The dipole polarizability of a confined Coulomb centre, in two dimensions

One particle moves in the 2D continuum with H = −½∇² + V and V = 3/(1 − r)² − (3/2)/(r(1 − r)) for r < 1, with a hard wall at r = 1. The positive function ψ = (1 − r)³ solves Hψ = Eψ with E = 0, and so is the ground state. For W = r cos φ, bound α = 2⟨Wψ|(H − E)⁻¹|Wψ⟩/⟨ψ|ψ⟩ from both sides, using only averages in ψ. Bounds are rounded outwards. Widths are taken from the printed bounds; other table entries, intermediate steps and diagnostics use unrounded values.

As an exception, percentages come from the printed numbers.

The density ψ² has ⟨r⟩ = 2/9, ⟨r²⟩ = 1/15, ⟨r³⟩ = 4/165 and ⟨r⁴⟩ = 1/99. With u = rψ′/ψ, ⟨u²⟩ = 9/5, ⟨u²r⟩ = 4/5 and ⟨u²r²⟩ = 2/5, and by parts ⟨2urᵏ⟩ = −(k + 2)⟨rᵏ⟩. The angular factor Y = cos φ has mean square 1/2, and −r²∇²Y = Y.

For a trial response Fψ, the energy above E is ½⟨|∇F|²⟩, so Hylleraas's principle reads α ≥ ⟨4FW − |∇F|²⟩. With F = f(r)Y this is (1/2)⟨4fr − f′² − f²/r²⟩. The best multiple of r gives Kirkwood's α ≥ (1/2)×(2/15)²/2 = 1/225 ≈ 0.004444. Adding r² gives the matrix [2, 2/3; 2/3, 1/3] and source v = (2/15, 8/165), so f = 3r/55 + 2r²/55 and α ≥ (1/2)×(82/9075) = 41/9075 ≈ 0.0045179.

From above, take any flow J that carries the induced charge, −∇·(ψ²J) = 2ψ²W. Then ⟨4FW − |∇F|²⟩ = ⟨|J|² − |J − ∇F|²⟩, so α ≤ ⟨|J|²⟩ (Thomson's principle), with no need for a gap. For J = aY r̂ + br∇Y, any a(r) fixes b = 2r² + ra′ + (1 + 2u)a, and α ≤ (1/2)⟨a² + b²⟩. A purely angular flow gives α ≤ 2⟨r⁴⟩ = 2/99 ≈ 0.02021. For a = c, the bound is (1/2)[4/99 − 2×(2/5)c + Bc²], with B = 4×(9/5) − 2 = 26/5. At c = 1/13 it is α ≤ 31/6435 ≈ 0.004818. Two terms have B = [26/5, 28/15; 28/15, 13/15] and the source 3v, so a = 93/1265 + 12r/1265 and α ≤ 3011/626175 ≈ 0.0048086.

With n terms on each side (powers 1, 2, 3, 4, … in f, and one lower in a):
n | ms | α ≥ | α ≤ | width/α
1 | 0.4 | 0.00444 | 0.00482 | 8.4%
2 | 0.8 | 0.00451 | 0.00481 | 6.6%
3 | 1 | 146/32175 | 146/32175 | 0

The bounds meet, so J = ∇F and α is exact. Kirkwood's value, 1/225, is 2.1% too low. Read backwards with the last row, Unsöld's α ≤ 2⟨W²⟩/Δ limits the gap Δ from E to this channel's spectrum to at most 14.70.